Is there a gap in a qubit chain with the move 011 ↔ 101 ↔ 110?

Each site of an infinite chain has the states |0⟩, |1⟩, and H = Σhᵢ, where hᵢ acts on 3 consecutive sites as P₁ + P₂, with orthogonal projectors on
P₁: |011⟩ − 3|101⟩ + |110⟩
P₂: the span of |001⟩, |100⟩
Bound Δ, the infimum of the positive spectrum over all finite defects and domain walls between zero-energy states.

All bounds are rounded outwards (lower ones down, upper ones up). The percentage after “at least” comes from the printed bounds, and is rounded down.

The moves conserve the count N(1). Up to period 3, the repeating patterns on which no term acts are 0 and 1.

Upper bounds. H maps a finite defect in such patterns only to other shapes and positions of it, and any positive level among these is at least Δ (z is the Bloch phase per step, tried at ±1). A search of hundreds of defects for low levels gave these examples:
- …000 1 000… cannot move. On it H = 2.
- …111 0 111… only hops, in steps of 1. On it 11H = 11 − 6z − 6z⁻¹ + z² + z⁻². At z = 1 this is 1/11.

On 4 sites, h₁+h₂ splits the strings on which it acts into connected classes:
0001 (and 3 more with this spectrum): 1
0011 0101 0110 1010 1100: [[12,−3,1,0,0], [−3,9,−3,0,0], [1,−3,2,−3,1], [0,0,−3,9,−3], [0,0,1,−3,12]]/11, characteristic polynomial x(11x² − 21x + 9)(11x² − 23x + 11), eigenvalues 0, (21 − 3√5)/22, (23 − 3√5)/22, (21 + 3√5)/22, (23 + 3√5)/22
0111 1011 1101 1110: [[1,−3,1,0], [−3,10,−6,1], [1,−6,10,−3], [0,1,−3,1]]/11, eigenvalues 0 (×2), 5/11, 17/11
1001: 2

On 5 sites, h₁+h₂+h₃ has these classes:
00001 (and 3 more with this spectrum): 1
00011 00101 00110 01010 01100 10100 11000: [[12,−3,1,0,0,0,0], [−3,20,−3,0,0,0,0], [1,−3,13,−3,1,0,0], [0,0,−3,9,−3,0,0], [0,0,1,−3,13,−3,1], [0,0,0,0,−3,20,−3], [0,0,0,0,1,−3,12]]/11, characteristic polynomial (x − 1)³(x − 2)(121x³ − 484x² + 581x − 198), eigenvalues 0.582, 1 (×3), 1.38, 2, …
00100 (and 3 more with this spectrum): 2
the 10 strings connected to 00111: characteristic polynomial x(1331x⁴ − 6776x³ + 11814x² − 8061x + 1694)(1331x⁵ − 9196x⁴ + 23914x³ − 28927x² + 15936x − 3060), eigenvalues 0, 0.376, 0.403, 0.994, 0.996, …
01111 10111 11011 11101 11110: [[1,−3,1,0,0], [−3,10,−6,1,0], [1,−6,11,−6,1], [0,1,−6,10,−3], [0,0,1,−3,1]]/11, eigenvalues 0 (×2), 3/11, 10/11, 20/11

Lower bounds. Let εₘ be the least nonzero level of m consecutive terms with open ends. Terms more than 2 apart commute, so their products are ≥ 0, and ‖h‖ ≤ 1. Squaring the block and adding its translates, as Knabe did, then gives Δ ≥ (mεₘ − 2²)/(m − 2), which no length below makes positive. A semidefinite program also finds a γ for which H² − γH splits into positive m-term pieces and positive distant products, so Δ ≥ γ.
m | largest matrix | εₘ ≥ | in the class of | unknowns in the program | γ | seconds
3 | 10 | 3/11 | 01111 | 18 | 0.0909090 | 0.06
4 | 20 | 0.1971 | 011111 | – | not run | 0.02
5 | 35 | 0.1599 | 0111111 | – | not run | 0.02
6 | 70 | 0.1391 | 01111111 | – | not run | 0.2
7 | 126 | 0.1264 | 011111111 | – | not run | 0.07
8 | 252 | 0.1181 | 0111111111 | – | not run | 0.2

A short certificate, checked exactly, is M = (1/2){h₁,h₂} + (1/2){h₂,h₃} + {h₁,h₃} + ΣᵢΣ_P aᵢ(P) Pᵢ ≥ 0, where h = ΣP:
projector | a₁, a₂, a₃ | 1 − Σa
P₁ | 2/11, 6/11, 2/11 | 1/11
P₂ | 1/3, 1/4, 43/132 | 1/11
The anticommutators have total weight 1 at each distance up to 2, as in H², and farther terms commute and have products ≥ 0. So the translates of M add up to at most H² − (1/11)H, and Δ ≥ 1/11. On the tightest classes of connected states on which a term acts, M is
00001: 43/132
00010 (and 1 more with this spectrum): 1/4
00011 00101 00110 01010 01100 10100 11000: eigenvalues 0.123, 0.244, 0.245, 0.330, …
the 10 strings connected to 00111: eigenvalues 0, 0.00110, 0.0137, 0.278, 0.292, …
01001: 52/33
01111 10111 11011 11101 11110: [[2,−9,12,−6,1], [−9,42,−60,33,−6], [12,−60,96,−60,12], [−6,33,−60,42,−9], [1,−6,12,−9,2]]/121, eigenvalues 0 (×3), 10/121, 174/121
10000: 1/3
10010: 19/12

The certificate meets the last defect's level, so Δ = 1/11 exactly. The level ε₈ exceeds Δ by at least 29%.